A Delsarte–Yudin test of the harmonic frame {0, 1, 2, 3, 5, 8} modulo 12 as a ground state of exp(−2r)/r on ℂP⁵

N = 12 pure states of a system with 6 levels act as classical particles. Unit vectors x and y have the distance r = √(1 − |⟨x,y⟩|²). The energy E sums exp(−2r)/r over all 66 pairs, and E₀ is its minimum. The candidate is the states with amplitudes ω^(ja)/√6, where ω = exp(2πi/12), a runs over 0, 1, 2, 3, 5, 8, and j = 0, …, 11.

Bounds are rounded outwards (lower ones down, upper ones up). Unlike other decimals, differences from a bound (also as percentages) use its printed value.

Among the a, the differences 1, 2, …, 6 modulo 12 occur 3, 3, 3, 2, 3, 2 times. So |Σ ω^(ja)|² = 5, 3, 2, 3, 5, 0 for j = 1, …, 6, and dividing by 36 gives the squared overlaps.

Write exp(−2r)/r as f(t), with t = |⟨x,y⟩|². The zonal polynomials of ℂP⁵ are P₁ = (6t − 1)/5, P₂ = (28t² − 14t + 1)/15, P₃ = (120t³ − 108t² + 24t − 1)/35, … Decimals are calculated from unrounded values, and then rounded.
t | partners n | f | P₁ | P₂ | P₃
0 | 1 | 0.135335 | −1/5 | 1/15 | −1/35
1/18 | 2 | 0.147331 | −2/15 | 5/243 | 1/1701
1/12 | 4 | 0.153916 | −1/10 | 1/540 | 23/2520
5/36 | 4 | 0.168443 | −1/30 | −131/4860 | 1111/68040
So E/N = ½ Σ n f = 0.85972. The candidate's structure factors S_k = 1 + Σ n P_k are S₁ = 0, S₂ = 136/135, S₃ = 3046/2835, so it's a 1-design. Any configuration's S_k are sums of squares, and for h = Σ c_k P_k,
2E/N = 12c₀ − h(1) + Σ n (f − h) + Σ_(k≥1) c_k S_k.
A bound needs h ≤ f and c₁, c₂, … ≥ 0.

Interpolating f at its own 0, 1/18, 1/18, 1/12, 1/12, 5/36, 5/36 gives Newton coefficients 0.135335, 0.215928, 0.246116, 0.263236, 0.273951, 0.300598, 0.330142, and h = 0.186563 + 0.352398 P₁ + 0.392266 P₂ + 0.312701 P₃ + 0.171281 P₄ + 0.0570121 P₅ + 0.00865757 P₆. It proves E₀/N ≥ 0.3789, and misses the candidate by (c₂S₂ + c₃S₃ + c₄S₄ + c₅S₅ + c₆S₆)/2 ≈ 0.481.

With S₁ = 0 the 11 partners have the mean t = 1/11, so Jensen's inequality suggests a tangent there. At t = 1/11, f = 0.155786 and f′ = 0.249073, so the tangent is h = 0.174655 + 0.20756 P₁. The slack f − h = (t − 1/11)² f⁽²⁾(ξ)/2 is nonnegative, like every derivative of f. Hence E₀/N ≥ (12c₀ − h(1))/2 ≈ (12 × 0.174655 − 0.38222)/2, and
0.85682 ≤ E₀/N ≤ 0.85972.

These bounds differ by 0.00290, which is 1.7% of the 0.169 saved over random positions. Of the slack, 37.9% comes from t = 0, 12.1% from t = 1/18, 1.1% from t = 1/12 and 48.9% from t = 5/36. The candidate is not a ground state: numerical descent reaches a verified E/N ≤ 0.85683, which is below the candidate's E/N by 0.00289, or over 99% of the gap. So 0.85682 ≤ E₀/N ≤ 0.85683.